Temple's inequality for a linear potential in four dimensions

(a) A particle in four dimensions has H = −∇² + V with V = 2r (ħ²/2m = 1). E₀ is its lowest energy. Enclose E₀ from the mean and variance of H in simple states, with a proved bound on the next level.
(b) E₀ is its lowest energy with angular momentum ℓ = 1. The rest is as in (a).
(c) E₀ is its lowest energy with angular momentum ℓ = 2. The rest is as in (a).

Bounds are rounded outwards (lower ones down, upper ones up), ρ is rounded down, and energy variances are rounded up. Gaps and percentages come from the rounded numbers as printed.

(a) The ground state has no node, so work among radial states. Here ∇²ψ = ψ″ + 3ψ′/r, with weight r³.

Let E₁ be the next level in this sector. The Coulomb potential V₀ = −6/r has levels eₙ = −36/(2n + 3)². Since
  r(V − V₀ − 48/7) = 2r² − 48r/7 + 6 = 2(r − 12/7)² + 6/49 ≥ 0
min–max gives E₁ ≥ −36/25 + 48/7 = 948/175.

If E₁ ≥ ρ, then (H − E₀)(H − ρ) ≥ 0, so a state of mean energy η < ρ and variance σ² gives Temple's bounds η − σ²/(ρ − η) ≤ E₀ ≤ η. Take ρ = 27/5.

For ψ = φ = e^(−5r/4), (H + 25/16)ψ = (2r + 15/(4r))φ. Averaging over the normalized φ², ⟨rⁿ⁺¹⟩/⟨rⁿ⟩ = 2(n + 4)/5, so ⟨1/r²⟩ = 25/24, ⟨1/r⟩ = 5/6, ⟨r⟩ = 8/5 and ⟨r²⟩ = 16/5. Then
  (ψ, (H + 25/16)ψ) = ⟨2r + 15/(4r)⟩ = 16/5 + 25/8 = 253/40
  ‖(H + 25/16)ψ‖² = ⟨4r² + 15 + 225/(16r²)⟩ = 64/5 + 15 + 1875/128 = 27167/640
so η = −25/16 + 253/40 = 381/80 and σ² = 27167/640 − (253/40)² = 7817/3200. Thus E₀ ≥ 381/80 − (7817/3200)/(27/5 − 381/80) = 3797/4080 > 0.930.

For ψ = (1 + 5r/2)φ with φ = e^(−5r/3), (H − 5)ψ = (5r² − 157r/9 + 235/18 − 5/(2r))φ. Averaging over the normalized φ², ⟨rⁿ⁺¹⟩/⟨rⁿ⟩ = 3(n + 4)/10, so ⟨1/r²⟩ = 50/27, ⟨1/r⟩ = 10/9, ⟨r⟩ = 6/5, ⟨r²⟩ = 9/5, ⟨r³⟩ = 81/25 and ⟨r⁴⟩ = 1701/250. Then
  ‖ψ‖² = ⟨25r²/4 + 5r + 1⟩ = 45/4 + 6 + 1 = 73/4
  (ψ, (H − 5)ψ) = ⟨25r³/2 − 695r²/18 + 547r/36 + 245/36 − 5/(2r)⟩ = 81/2 − 139/2 + 547/30 + 245/36 − 25/9 = −1213/180
  ‖(H − 5)ψ‖² = ⟨25r⁴ − 1570r³/9 + 35224r²/81 − 38920r/81 + 83485/324 − 1175/(18r) + 25/(4r²)⟩ = 1701/10 − 2826/5 + 35224/45 − 15568/27 + 83485/324 − 5875/81 + 625/54 = 4199/540
so η = 5 + (−1213/180)/(73/4) = 15212/3285 and σ² = (4199/540)/(73/4) − (1213/3285)² < 0.29. Thus E₀ ≥ 15212/3285 − 0.29/(27/5 − 15212/3285) > 4.253.

So 4.253 ≤ E₀ ≤ 4.631, a gap of 8.3% of the zero-point energy. Numerically (uncertified) E₀ ≈ 4.5592. On the same scale the lower bounds 0.930 and 4.253 miss it by 80% and 6.7%, and the upper bounds 4.763 and 4.631 by 4.5% and 1.6%. By Eckart's inequality the last state has a squared overlap of at least (ρ − η)/(ρ − E₀) ≥ (2527/3285)/(27/5 − 4.253) ≥ 0.67 with the true one.

(b) Writing ψ = rYf(r), with Y a spherical harmonic, makes f a radial function in 6 dimensions, with ∇²f = f″ + 5f′/r and weight r⁵.

The Coulomb potential V₀ = −10/r has levels eₙ = −100/(2n + 5)². Since
  r(V − V₀ − 80/9) = 2r² − 80r/9 + 10 = 2(r − 20/9)² + 10/81 ≥ 0
min–max gives E₁ ≥ −100/49 + 80/9 = 3020/441.

Take ρ = 41/6.

For f = φ = r e^(−2r), (H + 4)f = (2r + 14/r − 5/r²)φ. Averaging over the normalized φ², ⟨rⁿ⁺¹⟩/⟨rⁿ⟩ = (n + 8)/4, so ⟨1/r⁴⟩ = 32/105, ⟨1/r³⟩ = 32/105, ⟨1/r²⟩ = 8/21, ⟨1/r⟩ = 4/7, ⟨r⟩ = 2 and ⟨r²⟩ = 9/2. Then
  (f, (H + 4)f) = ⟨2r + 14/r − 5/r²⟩ = 4 + 8 − 40/21 = 212/21
  ‖(H + 4)f‖² = ⟨4r² + 56 − 20/r + 196/r² − 140/r³ + 25/r⁴⟩ = 18 + 56 − 80/7 + 224/3 − 128/3 + 160/21 = 2146/21
so η = −4 + 212/21 = 128/21 and σ² = 2146/21 − (212/21)² = 122/441. Thus E₀ ≥ 128/21 − (122/441)/(41/6 − 128/21) = 532/93 > 5.720.

So 5.720 ≤ E₀ ≤ 6.096, a gap of 6.2% of the height above the bottom of the well. Numerically (uncertified) E₀ ≈ 6.0599. On the same scale the lower bound misses it by 5.6%, and the upper by 0.60%. By Eckart's inequality this state has a squared overlap of at least (ρ − η)/(ρ − E₀) ≥ (31/42)/(41/6 − 5.72) ≥ 0.66 with the true one.

(c) Writing ψ = r²Yf(r), with Y a spherical harmonic, makes f a radial function in 8 dimensions, with ∇²f = f″ + 7f′/r and weight r⁷.

The Coulomb potential V₀ = −14/r has levels eₙ = −196/(2n + 7)². Since
  r(V − V₀ − 21/2) = 2r² − 21r/2 + 14 = 2(r − 21/8)² + 7/32 ≥ 0
min–max gives E₁ ≥ −196/81 + 21/2 = 1309/162.

Take ρ = 129/16.

For f = φ = r² e^(−5r/2), (H + 25/4)f = (2r + 55/(2r) − 16/r²)φ. Averaging over the normalized φ², ⟨rⁿ⁺¹⟩/⟨rⁿ⟩ = (n + 12)/5, so ⟨1/r⁴⟩ = 125/1584, ⟨1/r³⟩ = 25/198, ⟨1/r²⟩ = 5/22, ⟨1/r⟩ = 5/11, ⟨r⟩ = 12/5 and ⟨r²⟩ = 156/25. Then
  (f, (H + 25/4)f) = ⟨2r + 55/(2r) − 16/r²⟩ = 24/5 + 25/2 − 40/11 = 1503/110
  ‖(H + 25/4)f‖² = ⟨4r² + 110 − 64/r + 3025/(4r²) − 880/r³ + 256/r⁴⟩ = 624/25 + 110 − 320/11 + 1375/8 − 1000/9 + 2000/99 = 37367/200
so η = −25/4 + 1503/110 = 1631/220 and σ² = 37367/200 − (1503/110)² < 0.141. Thus E₀ ≥ 1631/220 − 0.141/(129/16 − 1631/220) > 7.1963.

For f = (1 − r/6)φ with φ = r² e^(−2r), (H − 7)f = (−r²/3 + 23r/6 − 46/3 + 53/(2r) − 16/r²)φ. Averaging over the normalized φ², ⟨rⁿ⁺¹⟩/⟨rⁿ⟩ = (n + 12)/4, so ⟨1/r⁴⟩ = 16/495, ⟨1/r³⟩ = 32/495, ⟨1/r²⟩ = 8/55, ⟨1/r⟩ = 4/11, ⟨r⟩ = 3, ⟨r²⟩ = 39/4, ⟨r³⟩ = 273/8 and ⟨r⁴⟩ = 4095/32. Then
  ‖f‖² = ⟨r²/36 − r/3 + 1⟩ = 13/48 − 1 + 1 = 13/48
  (f, (H − 7)f) = ⟨r³/18 − 35r²/36 + 115r/18 − 79/4 + 175/(6r) − 16/r²⟩ = 91/48 − 455/48 + 115/6 − 79/4 + 350/33 − 128/55 = 37/330
  ‖(H − 7)f‖² = ⟨r⁴/9 − 23r³/9 + 299r²/12 − 1217r/9 + 8081/18 − 2806/(3r) + 14315/(12r²) − 848/r³ + 256/r⁴⟩ = 455/32 − 2093/24 + 3887/16 − 1217/3 + 8081/18 − 11224/33 + 5726/33 − 27136/495 + 4096/495 = 235/3168
so η = 7 + (37/330)/(13/48) = 5301/715 and σ² = (235/3168)/(13/48) − (296/715)² < 0.103. Thus E₀ ≥ 5301/715 − 0.103/(129/16 − 5301/715) > 7.2551.

So 7.2551 ≤ E₀ ≤ 7.4137, a gap of 2.1% of the height above the bottom of the well. Numerically (uncertified) E₀ ≈ 7.39438. On the same scale the lower bounds 7.1963 and 7.2551 miss it by 2.7% and 1.9%, and the upper bounds 7.4137 and 7.4140 by 0.26% and 0.27%. By Eckart's inequality the last state has a squared overlap of at least (ρ − η)/(ρ − E₀) ≥ (7419/11440)/(129/16 − 7.2551) ≥ 0.8 with the true one.